Is there a gap in a qutrit chain with the moves 01 ↔ 10, 02 ↔ 22 and 12 ↔ 20?

Each site of an infinite chain has the states |0⟩, |1⟩, |2⟩, and H = Σhᵢ, where hᵢ acts on 2 consecutive sites as P₁ + P₂ + P₃ + P₄, with orthogonal projectors on
P₁: |01⟩ − |10⟩
P₂: 3|02⟩ − |22⟩
P₃: 3|12⟩ − |20⟩
P₄: |11⟩
Bound Δ, the infimum of the positive spectrum over all finite defects and domain walls between zero-energy states.

Lower bounds on the levels εₘ are rounded down.

Up to period 3, the repeating pattern on which no term acts is 0.

On 3 sites, h₁+h₂ splits the strings on which it acts into connected classes:
001 010 100: [[1,−1,0], [−1,2,−1], [0,−1,1]]/2, eigenvalues 0, 1/2, 3/2
the 10 strings connected to 002: eigenvalues 0, 0.00250, 0.595, 0.698, 0.828, …
011 101 110: [[3,−1,0], [−1,2,−1], [0,−1,3]]/2, eigenvalues 1/2, 3/2, 2
021 221: [[9,−3], [−3,1]]/10, eigenvalues 0, 1
111: 2
112 120 200: [[19,−3,0], [−3,10,−3], [0,−3,1]]/10, characteristic polynomial (x − 1)(100x² − 200x + 1), eigenvalues (10 − 3√11)/10, 1, (10 + 3√11)/10
121 201 210: [[9,−3,0], [−3,6,−5], [0,−5,5]]/10, characteristic polynomial x(20x² − 40x + 19), eigenvalues 0, (10 − √5)/10, (10 + √5)/10
211: 1

Lower bounds. Let εₘ be the least nonzero level of m consecutive terms with open ends. Terms more than 1 apart commute, so their products are ≥ 0, and ‖h‖ ≤ 1. Squaring the block and adding its translates, as Knabe did, then gives Δ ≥ (mεₘ − 1)/(m − 1), which no length below makes positive. A semidefinite program also looks for a γ for which H² − γH splits into positive m-term pieces and positive distant products, so Δ ≥ γ.
m | largest matrix | εₘ ≥ | in the class of | unknowns in the program | γ | seconds
2 | 10 | 0.00250 | 002 | 4 | fails (≈ −0.40) | 0.02
3 | 36 | 0.00006 | 0002 | 66 | fails (≈ −0.030) | 0.04
4 | 116 | 0.00006 | 00021 | – | not run | 0.02
5 | 358 | 0.000117 | 000021 | – | not run | 0.09

Upper bounds. H maps a finite defect in such patterns only to other shapes and positions of it, and any positive level among these is at least Δ (z is the Bloch phase per step, tried at ±1). A search of hundreds of defects for low levels gave this example:
- …000 1 000… only hops, in steps of 1. On it 2H = 2 − z − z⁻¹. Its rank is 0 at z = 1 but 1 at z = −1. So a band rises continuously from zero, as about 0.50 times the squared change in wave number.

Hence Δ = 0, and no block of any length could give a positive bound.